Inner projections for two particles in a three-dimensional trap, with Rydberg-dressed repulsion

Two particles in ℝ³ have H = ½(p₁² + p₂² + r₁² + r₂²) + V in oscillator units, with V = 200/(64 + r⁶) at distance r. E is the lowest level with relative angular momentum 1 (as for polarized fermions) and an unexcited centre of mass.

Bounds are rounded outwards (lower ones down, upper ones up). Gaps come from the printed numbers.

Write the state as f(r) times the free r exp(−r²/4). On f, H = 4 + K + V, and means ⟨…⟩ have the weight r⁴ exp(−r²/2). Here Krᵏ = k rᵏ − k(k + 3) rᵏ⁻², so Kr² = −10 + 2r² and Kr³ = −18r + 3r³. Its levels are 0, 2, 4, … ⟨Krᵏ⟩ = 0 and ⟨r⟩ = μ = (8/3)√(2/π) ≈ 2.127692 give ⟨r²⟩ = 5, ⟨r³⟩ = 6μ, ⟨r⁴⟩ = 35, ⟨r⁵⟩ = 48μ, ⟨r⁶⟩ = 315, ⟨r⁷⟩ = 480μ, ⟨r⁸⟩ = 3465, ⟨r⁹⟩ = 5760μ, ⟨r¹⁰⟩ = 45045, ⟨r¹¹⟩ = 80640μ and ⟨r¹²⟩ = 675675.

Schwarz's inequality gives V ≥ |g⟩⟨g|/⟨g²/V⟩ for any g. Choosing g = (K − ε)f makes this weaker repulsion solvable: it lifts as many of K's levels above ε as the quadratic form G = ⟨fg⟩ + ⟨g²/V⟩ has negative directions. Try f = 1, with Kf = 0 and 1/V = (64 + r⁶)/200:
⟨(64 + r⁶)f²⟩ = ⟨64 + r⁶⟩ = 64 + 315 = 379.
So G = (379/200)ε² − ε, negative from 0 to 0.528. Hence E − 4 ≥ 0.527.

At ε = 1.058, one level must be lifted:
f = 1 + 1.17r² − 0.0993r³
g = −12.758 + 1.7874r + 1.10214r² − 0.1928406r³
⟨fg⟩ ≈ ⟨−12.758 + 1.7874r − 13.82472r² + 3.1652868r³ + 1.112015r⁴ − 0.335066r⁵ + 0.019149072r⁶⟩ ≈ −26.9376
⟨g²/V⟩ ≈ ⟨52.0853 − 14.594335r − 7.9767698r² + 2.8353443r³ + 0.16811072r⁴ − 0.1360239r⁵ + 0.82573282r⁶ − 0.22803649r⁷ − 0.12463703r⁸ + 0.044302254r⁹ + 0.00262673r¹⁰ − 0.0021253734r¹¹ + 0.00018593749r¹²⟩ ≈ 26.9197.
G ≈ −0.0179 < 0, so E − 4 ≥ 1.058. Bazley's projection on 1, 2, 4, 8 and 16 of K's eigenfunctions gives 0.527, 0.963, 1.063, 1.0758 and 1.07863.

Building f from the first n of 1, r², r³, …, with Rayleigh–Ritz in the same, encloses E − 4. Gaps are relative to V's shift of this level, about 1.08.
n | lower | upper | gap | time
2 | 0.96 | 1.09 | 12% | 7 ms
3 | 1.058 | 1.083 | 2.3% | 0.19 s
4 | 1.059 | 1.080 | 1.9% | 0.10 s
6 | 1.0766 | 1.0790 | 0.22% | 20 ms
8 | 1.0777 | 1.0788 | 0.10% | 40 ms
12 | 1.078723 | 1.078788 | 0.0060% | 70 ms
16 | 1.0787803 | 1.0787871 | 0.00063% | 0.13 s
24 | 1.07878679 | 1.07878695 | 1.5×10⁻⁵% | 0.30 s
So 5.07878679 ≤ E ≤ 5.07878695.